Do 6gδ and 6hδ cross in NH⁷⁺?

An electron in ℝ³ has H = −½Δ − 7/r_A − 1/r_B in atomic units, with A and B fixed R apart. In ξ = (r_A+r_B)/R and η = (r_B−r_A)/R, the level 6gδ has axial angular momentum m = 2, one node in ξ and 2 nodes in η, and 6hδ has m = 2, no node in ξ and 3 nodes in η (the names are those of the united atom). Are their energies E(R) ever equal?

Bounds are rounded outwards (lower ones down, upper ones up). The column "apart by at least" and the percentage come from the printed bounds.

6gδ starts from charge 8's 6g as −8/9 − 0.002394R². 4dδ, 5fδ and 6gδ never cross, so at large R they end at −49/32 (n = 4 on A), −49/50 (n = 5 on A) and −49/72 (n = 6 on A), 6gδ with parabolic numbers n₁ = 1, n₂ = 2. There it is about −49/72 − 1/R − 9/(7R²).
6hδ starts from charge 8's 6h as −8/9 − 0.001934R². 3dδ, 4fδ, 5gδ and 6hδ never cross, so at large R they end at −49/18 (n = 3 on A), −49/32 (n = 4 on A), −49/50 (n = 5 on A) and −49/72 (n = 6 on A), 6hδ with parabolic numbers n₁ = 0, n₂ = 3. There it is about −49/72 − 1/R − 27/(7R²).
These series put 6gδ lower at small R and 6hδ lower at large R.

With E = −2p²/R², 2r_Ar_B(H−E) is the sum of X = −∂(ξ²−1)∂ + 4/(ξ²−1) + p²(ξ²−1) − 8Rξ on ξ > 1 and Y = −∂(1−η²)∂ + 4/(1−η²) + p²(1−η²) − 6Rη on |η| < 1. 6gδ pairs X's second eigenvalue α with Y's third β, and 6hδ the lowest with the fourth. As α + β grows with p and vanishes at the level, a level is above a trial energy exactly when its α + β > 0 there. On Laguerre and Legendre series, X and Y are diagonal plus a sum of squares. Dropping the squares beyond a cut gives exact floors under α and β, and zeroing the coefficients beyond it gives ceilings.
At R = 1 and p = 0.6674, 6gδ has α ≤ −20.360 and β ≤ 20.358, so α + β ≤ −0.002; 6hδ has α ≥ −30.3415 and β ≥ 30.3434, so α + β ≥ 0.0019. So 6gδ < −2(0.6674/1)² < 6hδ.
At R = 1.5 and p = 1.0022, 6gδ has α ≥ −20.791 and β ≥ 20.799, so α + β ≥ 0.008; 6hδ has α ≤ −30.783 and β ≤ 30.774, so α + β ≤ −0.009. So 6hδ < −2(1.0022/1.5)² < 6gδ.
Hence they cross between 1 and 1.5. At 1.5, cuts at N Laguerre and L Legendre terms give:
N | L | 6hδ | 6gδ | apart by at least | time
3 | 5 | [−0.940, −0.872] | [−0.988, −0.806] | overlap | 10 ms
4 | 7 | [−0.8935, −0.8925] | [−0.8932, −0.8881] | overlap | 10 ms
5 | 7 | [−0.893128, −0.893063] | [−0.892537, −0.892533] | 0.000526 | 10 ms

Bisecting [1, 1.5], with cuts that enclose each level to 1/30 of their difference before rounding:
R | 6gδ | 6hδ | lower | N, L (each the larger of the two levels')
1.2 | [−0.891635, −0.891634] | [−0.891606, −0.891605] | 6gδ | 5, 8
1.4 | [−0.89227, −0.89226] | [−0.89255, −0.89254] | 6hδ | 5, 8
1.3 | [−0.891963, −0.891961] | [−0.892062, −0.892061] | 6hδ | 5, 8
1.25 | [−0.891801, −0.891800] | [−0.891830, −0.891829] | 6hδ | 5, 8
1.22 | [−0.8917011, −0.8917010] | [−0.8916940, −0.8916937] | 6gδ | 5, 8
1.24 | [−0.891768, −0.891767] | [−0.891784, −0.891783] | 6hδ | 5, 8
1.23 | [−0.8917343, −0.8917342] | [−0.8917386, −0.8917385] | 6hδ | 5, 9
1.225 | [−0.8917177, −0.8917176] | [−0.8917162, −0.8917161] | 6gδ | 5, 9
1.228 | [−0.8917277, −0.8917276] | [−0.8917296, −0.8917295] | 6hδ | 5, 9
A crossing lies in [1.225, 1.228], a range of 0.24%. The product RE falls as R grows, by the virial theorem, so the energy there is between 1.228×(−0.89173)/1.225 ≥ −0.8940 and 1.225×(−0.89171)/1.228 ≤ −0.8895, using long cuts for 6gδ's floor at 1.228 and its ceiling at 1.225.

There, uncertified, 6gδ has kinetic energy 0.8958, ⟨ξ⟩ = 5.57 and ⟨η⟩ = −0.03 in its eigenfunctions of X and Y, and 6hδ has 0.8972, 6.73 and −0.04, so the slopes differ by 0.0014/1.23 ≈ 0.0011. Both have m = 2, yet the non-crossing rule fails, because α is a further conserved quantity: about −20.5 for 6gδ and −30.5 for 6hδ.

Since RE falls, on a stretch [x, y] the difference 6gδ − 6hδ is at least (y × 6gδ's floor at y − x × 6hδ's ceiling at x)/y:
on [2.96, 3], (2.96×0.902 − 3×0.887)/3 ≥ 0.00297;
on [2.922, 2.96], (2.922×0.902 − 2.96×0.888)/2.96 ≥ 0.00242;
on [2.886, 2.922], (2.886×0.901 − 2.922×0.888)/2.922 ≥ 0.00189;
on [2.852, 2.886], (2.852×0.901 − 2.886×0.889)/2.886 ≥ 0.00138;
on [2.82, 2.852], (2.82×0.901 − 2.852×0.889)/2.852 ≥ 0.00189;
on [2.789, 2.82], (2.789×0.901 − 2.82×0.889)/2.82 ≥ 0.00209;
on [2.76, 2.789], (2.76×0.901 − 2.789×0.89)/2.789 ≥ 0.00163;
on [1.5, 1.50001], (1.5×0.89306 − 1.50001×0.89254)/1.50001 ≥ 0.000514.
With 341 more such stretches, not shown, that excludes a crossing from 1.5 to 3.